How low can the lattice energy of rigid-ion MgTiO₃ be, over all crystal structures?

Ions are modelled as classical hard spheres with central point charges: Mg²⁺ of radius 0.7 Å, Ti⁴⁺ of radius 0.6 Å and O²⁻ of radius 1.4 Å. Two ions that don't overlap have the energy Z_i Z_j/r, with r in Å, so the unit is e²/(4πε₀ Å), about 14.4 eV. The radii only define a model, which needn't reproduce a real compound. Bound E₀, the infimum of the Ewald energy per formula unit over all periodic arrangements with the composition MgTiO₃, at any density and with any cell.

Bounds are rounded outwards (lower ones down, upper ones up), and the separate crystals' energies up. Gaps come from the printed bounds, as does the final percentage saved, which is rounded up.

Onsager spreads each charge over its ion's surface. By Newton's theorem no pair energy changes, and the total with the self-energies Z²/(2R) is a nonnegative field energy. So E₀ ≥ −(4/0.7 + 16/0.6 + 12/1.4)/2 ≈ −(5.7143 + 26.6667 + 8.5714)/2 ≥ −20.48. Shells of like sign may overlap, since that only lowers their repulsion. So the cations' shells can grow by δ if the anions' shrink by δ. The best δ solves 4/(0.7 + δ)² + 16/(0.6 + δ)² = 12/(1.4 − δ)², and δ = 0.52 gives E₀ ≥ −(4/1.22 + 16/1.12 + 12/0.88)/2 ≈ −(3.2787 + 14.2857 + 13.6364)/2 ≥ −15.61.

The contact distances are Mg–Mg 1.4, Mg–Ti 1.3, Mg–O 2.1, Ti–Ti 1.2, Ti–O 2, O–O 2.8, and the radius ratios are 0.50 and 0.43. Each structure type (or its antitype) below has its free parameters tuned within a range and is shrunk until ions touch. Only the nearest shells are listed.
type | O around Mg | O around Ti | touching, to 0.5% | volume (Å³) | E, at most
tilted perovskite (c/a = 2.54) | 3 at 2.10, 6 at 2.80 | 6 at 2.00, 6 at 3.91 | Mg–O, Ti–O, O–O | 56.2 | −12.736
ilmenite (c/a = 3.03) | 3 at 2.10, 3 at 2.16 | 6 at 2.00, 6 at 3.52–3.54 | Mg–O, Ti–O, O–O | 53.1 | −12.600
cubic perovskite | 12 at 2.83, 24 at 4.90 | 6 at 2.00, 24 at 4.47 | Ti–O | 64.0 | −12.377
BaNiO₃ (c/a = 0.81) | 12 at 2.90–2.93, 15 at 4.96–4.98 | 6 at 2.00, 6 at 3.89 | Ti–O, O–O | 68.7 | −11.542
The first is R-3c (hexagonal axes) with a = 5.355 and c/a = 2.537, Mg at (0, 0, 1/4), Ti at (0, 0, 0), O at (0.393, 0, 1/4). Separate crystals, MgO (rock salt type, −3.3286) + TiO₂ (rutile type, −9.5309), give −12.859, which is lower.
The tilted perovskite type lies 2.874 above the better smearing bound. No shells overlap in it, so all of that is field energy.

More generally, replace each pair energy by a smooth h_ij(r) that is no larger beyond contact. If the matrix of Fourier transforms ĥ_ij(k) is positive semidefinite, the sum of h over all pairs and self-pairs is a sum of squares over k, so E₀ ≥ −[h_MgMg(0) + h_TiTi(0) + 3h_OO(0)]/2. A semidefinite program takes h_ij as a Gaussian-smoothed pair energy plus a polynomial in r² times a Gaussian, and interval arithmetic verifies it. Its dual is the relaxed optimum, a set of neighbour shells (uncertified, and counted only above 0.02 neighbours) that no crystal need have. Gaps are relative to the best lattice energy found.
method | O touching Mg | O touching Ti | h_MgMg(0), h_TiTi(0), h_OO(0) | lower bound | gap | seconds (per Gaussian width)
ionic radii | – | – | 5.714, 26.667, 2.857 | −20.48 | 59% | –
shifted radii | – | – | 3.2787, 14.2857, 4.5455 | −15.61 | 21% | –
degree 3 | 4.06 | 8.69 | 2.5733, 10.9941, 4.5865 | −13.664 | 6.3% | 1.2
degree 7 | 3.75 | 7.82 | 2.491, 10.640, 4.496 | −13.310 | 3.5% | 1.4
degree 15 | 3.75 | 7.68 | 2.502, 10.684, 4.455 | −13.276 | 3.2% | 1.9
degree 23 | 3.76 | 7.68 | 2.502, 10.685, 4.454 | −13.275 | 3.2% | 5.3
So −13.275 ≤ E₀ ≤ −12.859.

nearest shells | relaxed optimum | tilted perovskite type
Mg around Mg | 10.4 at 3.51, 0.26 at 4.26 | 6 at 3.83, 6 at 5.36
Ti around Mg | 1.27 at 3.41, 4.1 at 5.56 | 6 at 3.29, 2 at 3.40
O around Mg | 3.76 at 2.10, 7.44 at 3.73 | 3 at 2.10, 6 at 2.80
Ti around Ti | 12.1 at 3.31, 1.17 at 4.03 | 6 at 3.83, 6 at 5.36
O around Ti | 7.68 at 2.00, 16.8 at 3.63 | 6 at 2.00, 6 at 3.91
O around O | 12.3 at 2.80, 10.6 at 4.18 | 4 at 2.80, 4 at 2.86
Without the hard cores between like charges, the bound falls to −13.95, and the optimum has O–O pairs at 2.33.

So forming MgTiO₃ from the separate crystals above can save at most 3.3% of their lattice energy.